The vertical singlet–triplet gap of GaH₂⁻, by partitioning

GaH₂⁻ lies in the yz plane, with z pointing from Ga along the bisector of its two equal bonds. It has Ga–H = 1.73 Å and ∠HGaH = 92°. Ĥ is the Coulomb Hamiltonian of 6 electrons (28 more are frozen) in 6 orbitals: 8a₁² 4b₂² 9a₁² of Hartree–Fock (RHF) in aug-cc-pVDZ, and the 3 virtual combinations closest to the STO-3G space. Its rounded integrals define a finite-basis problem, not the continuum one. Energies are in mEh, with totals counted from E(RHF) = −1924.331 Eh. The Fock levels are 8a₁ −331 (59% on Ga), 4b₂ −168 (68% on H), 9a₁ −52 (82% on Ga), 4b₁ 346 (100% on Ga), 5b₂ 562 (69% on Ga) and 10a₁ 660 (59% on Ga). Percentages are uncertified weights of orbitals on sets of like atoms and, below, of vectors in excitations i → a of the RHF determinant (only the largest are listed). The active orbitals are then relaxed to minimize the mean energy of the two states below (CASSCF), and keep their names.

Bound G = E(triplet) − E(singlet) between the lowest states of each spin in these orbitals (labels in C₂v), from growing sets of perturbatively selected configurations. Bounds are rounded outwards. Widths are taken from the printed bounds; other table entries, intermediate steps and diagnostics use unrounded values.

As an exception, the bounds on G come from the printed bounds on the two energies. The Ritz bound U is rounded up.

Each set starts from the heaviest configuration in its spin's lowest state, as found by an untimed diagonalization. The kept configurations give a Ritz bound U, with residual r. Replacing Ĥ's block among the others by anything smaller gives a lower bound, as a small Schur complement. Two choices are a flat floor q, and a scaled diagonal U + κ(D − U), with D each configuration's mean energy. The best q and κ are found from that whole block, and proved by Cholesky factorizations. For small r, the scaled bound is usually about U − e₂/κ, where e₂ = Σr²/(D − U) is the second-order correction.

The singlet (56 ¹A₁ states) starts from RHF's occupations. Its largest second-order terms are 6.87 (9a₁² → 4b₁²), 6.53 (8a₁ 4b₂ → 5b₂ 10a₁) and 4.84 (4b₂² → 10a₁²). With a residual norm of 189.21 and q = 126, the flat bound is 64.26 − √(61.74² + 189.21²) ≈ −134.8.
kept | ms | U | ‖r‖ | q | flat bound | e₂ | κ | scaled bound | state that limits κ
1 | 3 | 2.6 | 189 | 126 | −134.8 | 38.0 | 0.43 | −68.2 | 67% 9a₁² → 4b₁²
2 | 2 | −4.0 | 184 | 342 | −83.9 | 30.0 | 0.52 | −56.9 | 29% 4b₂² → 4b₁²
5 | 2 | −12.1 | 173 | 408 | −80.7 | 25.9 | 0.56 | −58.2 | 27% 4b₂² → 4b₁²
10 | 2 | −30.1 | 93.9 | 409 | −51.2 | 7.21 | 0.57 | −43.2 | 27% 4b₂² → 4b₁²
16 | 3 | −35.7 | 50.4 | 450 | −42.2 | 1.69 | 0.61 | −39.0 | 27% 4b₂² 9a₁ → 4b₁² 10a₁
25 | 3 | −37.0 | 32.9 | 458 | −39.5 | 0.656 | 0.66 | −38.2 | 31% 4b₂² 9a₁ → 4b₁² 10a₁
With 16 kept, the scaled bound is 1.2 under the uncertified −37.799, and the flat one 4.4. Plain U − e₂ is no bound: with 1 kept it gives −35.4, above that −37.799.

The triplet (51 ³B₁ states) starts from 9a₁ → 4b₁. Its largest second-order terms are 7.10 (8a₁ 4b₂ 9a₁ → 4b₁ 5b₂ 10a₁), 4.87 (4b₂² 9a₁ → 4b₁ 10a₁²) and 4.69 (4b₂² 9a₁ → 4b₁ 5b₂²). With a residual norm of 185.92 and q = 232, the flat bound is 129.86 − √(102.14² + 185.92²) ≈ −82.3.
kept | ms | U | ‖r‖ | q | flat bound | e₂ | κ | scaled bound | state that limits κ
1 | 3 | 27.8 | 186 | 232 | −82.3 | 34.9 | 0.49 | −34.5 | 49% 8a₁ → 4b₁
2 | 2 | 25.0 | 183 | 392 | −50.5 | 30.8 | 0.58 | −24.4 | 32% 4b₂ 9a₁ → 4b₁ 5b₂
11 | 3 | 18.5 | 173 | 396 | −57.6 | 28.1 | 0.59 | −29.4 | 39% 4b₂ 9a₁ → 4b₁ 5b₂
12 | 2 | 12.3 | 149 | 396 | −44.1 | 20.7 | 0.60 | −22.5 | 39% 4b₂ 9a₁ → 4b₁ 5b₂
16 | 2 | 4.3 | 120 | 406 | −32.4 | 13.1 | 0.63 | −17.3 | 39% 4b₂ 9a₁ → 4b₁ 5b₂
25 | 3 | −6.0 | 56.8 | 461 | −13.7 | 2.66 | 0.73 | −9.9 | 41% 4b₂ 9a₁ → 4b₁ 5b₂
With 16 kept, the scaled bound is 8.5 under the uncertified −8.775, and the flat one 24. Plain U − e₂ is no bound: with 1 kept it gives −7.1, above that −8.775. Ignoring the signs outside the kept 16, as Gershgorin's discs do, would cut κ from 0.63 to 0.32.

Factorizations show that no other symmetry of either spin in this space falls below its bound. Row by row, with the better lower bound, G lies in [−37.1, 96.0], [−20.4, 81.9], [−17.3, 76.7], [7.6, 55.5], [18.4, 43.3] and [27.1, 32.2]. The last is [0.73, 0.88] eV, with a width of 18% of the uncertified |G| = 29.02 mEh. In this space the singlet is lower, as row 4 is the first to show.

Varying ∠HGaH, with new orbitals and about 45% kept:
∠HGaH | singlet | energy | triplet | energy | G
92° | ¹A₁, 93% RHF's occupations | [−38.2, −37.0] | ³B₁, 96% 9a₁ → 4b₁ | [−9.9, −6.0] | [27.1, 32.2]
110° | ¹A₁, 93% RHF's occupations | [−34.73, −33.74] | ³B₁, 96% 9a₁ → 4b₁ | [−18.1, −14.3] | [15.64, 20.43]
130° | ¹A₁, 90% RHF's occupations | [−19.8, −18.7] | ³B₁, 96% 9a₁ → 4b₁ | [−16.7, −13.6] | [2.0, 6.2]
150° | ¹A₁, 85% RHF's occupations | [4.1, 5.5] | ³B₁, 95% 9a₁ → 4b₁ | [−7.4, −2.6] | [−12.9, −6.7]
170° | ¹A₁, 67% RHF's occupations | [31.5, 33.5] | ³B₁, 94% 9a₁ → 4b₁ | [7.8, 14.0] | [−25.7, −17.5]

So G falls at each step from 92° to 170°, and it has opposite signs at 130° and 150°.